Certifying the spin gap of a C₁₀H₁₀ hydrocarbon with one triangle in the Hubbard model

The molecule is C₁₀H₁₀, with the SMILES C=CC=C1C=C1C(=C)C=C. Its 10 carbons, numbered in that order, have one π orbital each, and the 10 bonds are 1–2–…–8, 9–10, 4–6 and 7–9. The Hamiltonian is H = −t Σ hᵢⱼ + U Σ nᵢ↑nᵢ↓, where hᵢⱼ = Σσ (c†ᵢσ cⱼσ + h.c.) hops along a bond. Here t = 1 and U = 4, so energies are in units of t.

For 10 π electrons in this finite lattice model, E(S) is the lowest energy with total spin S. Which spin lies lowest, and by how much?

Bounds are rounded outwards (lower ones down, upper ones up). Gaps and percentages come from the rounded numbers.

The Hückel levels are −2.420, −1.661, −1.306, −0.655, −0.172, 0.490, 1 (twice), 1.717 and 2.008, so 10 free electrons close a shell below a gap of 0.662. Atom by atom, the frontier orbitals are (0.61, 0.10, −0.59, −0.21, 0.30, 0.26, −0.05, −0.27, 0.01, 0.05) at −0.172 and (0.14, −0.07, −0.11, 0.12, 0.34, −0.29, −0.32, 0.65, −0.21, 0.42) at 0.490. The odd ring on atoms 4, 5 and 6 puts the graph outside Lieb's theorem. The table has the first four of the six possible spins.

S | multiplets | free electrons | E(S) ≤ (Lanczos vector)
0 | 19,404 | −12.43 | −5.520
1 | 29,700 | −11.77 | −5.250
2 | 12,375 | −10.11 | −4.600
3 | 1,925 | −7.81 | −3.541

The trial states suggest Δ = E(1) − E(0) ≈ 0.270, but a positive lower bound on Δ needs a lower bound on E(1) above −5.520. We minimize ⟨H⟩ over moments for which ⟨A†B⟩ is a positive semidefinite matrix, and verify the dual solution in interval arithmetic. The sector enters as ⟨A†Z⟩ = 0 for Z = Σnᵢ − 10 and the total Sᶻ − S and S⁺, which annihilate a multiplet's top state. Rung 0 draws A and B from 1, cᵢσ, nᵢ, nᵢ↑nᵢ↓, cᵢ↑cᵢ↓ and the spins Sᵢ, and each later rung adds a family, all together with adjoints, spin-rotated images and i ↔ j.

rung | added | moments | seconds | E(0) ≥ | E(1) ≥ | Δ ≥ | Δ ≤
0 | – | 335 and 615 | 1.0 | −12.080 | −11.541 | −6.021 | 6.830
1 | nᵢ↓cᵢ↑ on the 10 atoms | 470 and 885 | 1.6 | −6.527 | −6.165 | −0.645 | 1.277
2 | Sᶻᵢcⱼ↑ + S⁻ᵢcⱼ↓ on the 10 bonds | 951 and 1886 | 7.9 | −5.864 | −5.600 | −0.080 | 0.614
3 | Sᶻᵢcₖ↑ + S⁻ᵢcₖ↓ on the 10 pairs i, k two bonds apart | 1716 and 3587 | 36 | −5.699 | −5.492 | 0.028 | 0.449

Rung 3 is the first to prove Δ > 0, and the last bracket is 156% as wide as the expected gap. For the other spins, rung 1 without the condition on S⁺ gives E(S) ≥ −5.363 for all S ≥ 2. So the ground state is a singlet, and these bounds put every other spin at least 0.028 higher. The differences of each rung's two lower bounds, 0.362, 0.264 and 0.207 from rung 1 on, are only estimates. At rung 2, a rotation-invariant mixture with only ⟨S²⟩ ≥ 2 has 951 moments and gives E(1) ≥ −5.877, a loss of 0.277. Keeping Sᶻ = 1 but dropping the condition on S⁺ gives −5.605, a loss of 0.005.

Some uncertified moments at rung 3, beside the trial states', are:

moment | S = 0, optimum | S = 0, trial | S = 1, optimum | S = 1, trial
⟨Sᶻ₁⟩ | 0.000 | 0.000 | 0.203 | 0.232
⟨Sᶻ₂⟩ | 0.000 | 0.000 | −0.048 | −0.110
⟨Sᶻ₃⟩ | 0.000 | 0.000 | 0.161 | 0.248
⟨Sᶻ₄⟩ | 0.000 | 0.000 | −0.018 | −0.120
⟨Sᶻ₅⟩ | 0.000 | 0.000 | 0.210 | 0.271
⟨Sᶻ₆⟩ | 0.000 | 0.000 | 0.111 | 0.198
⟨Sᶻ₇⟩ | 0.000 | 0.000 | −0.011 | −0.062
⟨Sᶻ₈⟩ | 0.000 | 0.000 | 0.305 | 0.330
⟨h₁₂⟩ | 1.226 | 1.308 | 1.118 | 1.172
⟨h₂₃⟩ | 0.847 | 0.716 | 0.942 | 0.884
⟨h₃₄⟩ | 1.179 | 1.280 | 0.978 | 0.879
⟨h₄₅⟩ | 0.722 | 0.555 | 0.868 | 1.062
⟨h₄₆⟩ | 0.495 | 0.426 | 0.651 | 0.644
⟨h₅₆⟩ | 1.110 | 1.256 | 0.723 | 0.386
⟨h₆₇⟩ | 0.826 | 0.707 | 0.956 | 1.029
⟨h₇₈⟩ | 1.114 | 1.197 | 0.892 | 0.907
electrons per orbital at −0.655 | 1.633 | 1.631 | 1.538 | 1.583
electrons per orbital at −0.172 | 1.413 | 1.486 | 1.168 | 1.052
electrons per orbital at 0.490 | 0.533 | 0.433 | 0.797 | 0.848
electrons per orbital at 1.000 | 0.313 | 0.344 | 0.365 | 0.397

For other values of U the first rungs give these lower bounds on Δ.

U | E(0) ≤ | E(1) ≤ | difference | rung 1 | rung 2
1 | −10.075 | −9.554 | 0.521 | 0.345 | 0.457
2 | −8.153 | −7.736 | 0.417 | −0.081 | 0.228
8 | −3.135 | −2.987 | 0.148 | −0.778 | −0.175
16 | −1.629 | −1.553 | 0.076 | −0.527 | −0.113